Certifying the spin gap of the cation of o-xylylene in the Hubbard model

The neutral parent is C₈H₈, with the SMILES C=C1C=CC=CC1=C. Its eight carbons, numbered in that order, have one π orbital each, and the eight bonds are 1–2–…–8 and 2–7. The Hamiltonian is H = −t Σ hᵢⱼ + U Σ nᵢ↑nᵢ↓, where hᵢⱼ = Σσ (c†ᵢσ cⱼσ + h.c.) hops along a bond. Here t = 1 and U = 6, so energies are in units of t.

For seven π electrons in this finite lattice model, E(S) is the lowest energy with total spin S. Which spin lies lowest, and by how much?

Bounds are rounded outwards (lower ones down, upper ones up). Gaps and percentages come from the rounded numbers.

The Hückel levels are ±2.194, ±1.295, ±1.194 and ±0.295, so seven free electrons leave an open shell, with one in the orbital at −0.295. Atom by atom, the frontier orbital is (0.54, 0.16, −0.34, −0.26, 0.26, 0.34, −0.16, −0.54) at −0.295.

S | multiplets | free electrons | E(S) ≤ (numerical eigenvector)
1/2 | 2,352 | −9.66 | −4.734
3/2 | 1,344 | −8.17 | −4.292
5/2 | 216 | −5.68 | −3.286
7/2 | 8 | −2.19 | −2.193

The trial states suggest Δ = E(3/2) − E(1/2) ≈ 0.442, but a positive lower bound on Δ needs a lower bound on E(3/2) above −4.734. We minimize ⟨H⟩ over moments for which ⟨A†B⟩ is a positive semidefinite matrix, and verify the dual solution in interval arithmetic. The sector enters as ⟨A†Z⟩ = 0 for Z = Σnᵢ − 7 and the total Sᶻ − S and S⁺, which annihilate a multiplet's top state. Moments are averaged over the symmetry (1↔8, 2↔7, 3↔6, 4↔5). Rung 0 draws A and B from 1, cᵢσ, nᵢ, nᵢ↑nᵢ↓, cᵢ↑cᵢ↓ and the spins Sᵢ, and each later rung adds a family, all together with adjoints, spin-rotated images and i ↔ j.

rung | added | moments | seconds | E(1/2) ≥ | E(3/2) ≥ | Δ ≥ | Δ ≤
0 | – | 208 and 208 | 0.2 | −9.659 | −8.171 | −3.437 | 5.367
1 | nᵢ↓cᵢ↑ on the 8 atoms | 296 and 296 | 0.2 | −5.846 | −5.423 | −0.689 | 1.554
2 | Sᶻᵢcⱼ↑ + S⁻ᵢcⱼ↓ on the 8 bonds | 611 and 611 | 0.9 | −5.268 | −4.818 | −0.084 | 0.976
3 | Sᶻᵢcₖ↑ + S⁻ᵢcₖ↓ on the 10 pairs i, k two bonds apart | 1306 and 1306 | 6.7 | −5.155 | −4.738 | −0.004 | 0.863
4 | S⁺ᵢcⱼ↓ on the 8 bonds | 1950 and 1950 | 25 | −5.130 | −4.608 | 0.126 | 0.838
5 | c†ᵢσ cⱼσ′ and cᵢσ cⱼσ′ on the 8 bonds | 2288 and 2288 | 35 | −5.124 | −4.606 | 0.128 | 0.832
6 | nᵢcⱼ↑ on the 8 bonds | 3036 and 3036 | 86 | −5.059 | −4.545 | 0.189 | 0.767
7 | Sᶻᵢ(nⱼ↓ − ½)cⱼ↑ + S⁻ᵢ(nⱼ↑ − ½)cⱼ↓ on the 8 bonds | 3998 and 3998 | 159 | −4.924 | −4.465 | 0.269 | 0.632

Rung 4 is the first to prove Δ > 0, and the last bracket is 82% as wide as the expected gap. For the other spins, rung 1 without the condition on S⁺ gives E(S) ≥ −4.327 for all S ≥ 5/2. So the ground state is a doublet, and these bounds put every other spin at least 0.269 higher. Here the sectors are small enough for verified Cholesky factorizations of H − E. With the numerical eigenvectors they give −4.7349 ≤ E(1/2) ≤ −4.7348 and −4.2923 ≤ E(3/2) ≤ −4.2922, so 0.4425 ≤ Δ ≤ 0.4427. The differences of each rung's two lower bounds, 0.423, 0.450, 0.417, 0.522, 0.518, 0.514 and 0.459 from rung 1 on, are only estimates. At rung 4, a rotation-invariant mixture with only ⟨S²⟩ ≥ 15/4 has 636 moments and gives E(3/2) ≥ −5.180, a loss of 0.572. Keeping Sᶻ = 3/2 but dropping the condition on S⁺ gives −4.609, a loss of 0.001.

Some uncertified moments at rung 7, beside the symmetry-averaged trial states', are:

moment | S = 1/2, optimum | S = 1/2, trial | S = 3/2, optimum | S = 3/2, trial
⟨Sᶻ₁⟩ | 0.191 | 0.222 | 0.410 | 0.424
⟨Sᶻ₂⟩ | −0.027 | −0.061 | 0.047 | −0.005
⟨Sᶻ₃⟩ | 0.072 | 0.087 | 0.192 | 0.299
⟨Sᶻ₄⟩ | 0.013 | 0.002 | 0.101 | 0.032
⟨h₁₂⟩ | 0.886 | 0.928 | 0.590 | 0.609
⟨h₂₃⟩ | 0.828 | 0.773 | 0.806 | 0.714
⟨h₂₇⟩ | 0.720 | 0.641 | 0.891 | 0.999
⟨h₃₄⟩ | 0.967 | 0.984 | 0.774 | 0.650
⟨h₄₅⟩ | 0.892 | 0.828 | 0.889 | 1.044
electrons per orbital at −1.295 | 1.595 | 1.595 | 1.452 | 1.620
electrons per orbital at −1.194 | 1.579 | 1.619 | 1.218 | 1.006
electrons per orbital at −0.295 | 0.955 | 0.923 | 0.974 | 0.975
electrons per orbital at 0.295 | 0.476 | 0.402 | 0.928 | 0.983
electrons per orbital at 1.194 | 0.243 | 0.281 | 0.254 | 0.169

For other values of U the first rungs give these lower bounds on Δ.

U | E(1/2) ≤ | E(3/2) ≤ | difference | rung 1 | rung 2 | rung 3 | rung 4 | rung 5
1 | −8.292 | −7.100 | 1.192 | 1.019 | 1.104 | 1.130 | 1.159 | 1.160
2 | −7.184 | −6.232 | 0.952 | 0.499 | 0.731 | 0.776 | 0.849 | 0.851
4 | −5.646 | −5.021 | 0.625 | −0.247 | 0.204 | 0.268 | 0.387 | 0.388
8 | −4.172 | −3.835 | 0.337 | −0.939 | −0.241 | −0.149 | −0.016 | −0.014
16 | −3.207 | −3.038 | 0.169 | −1.260 | −0.473 | −0.351 | −0.235 | −0.233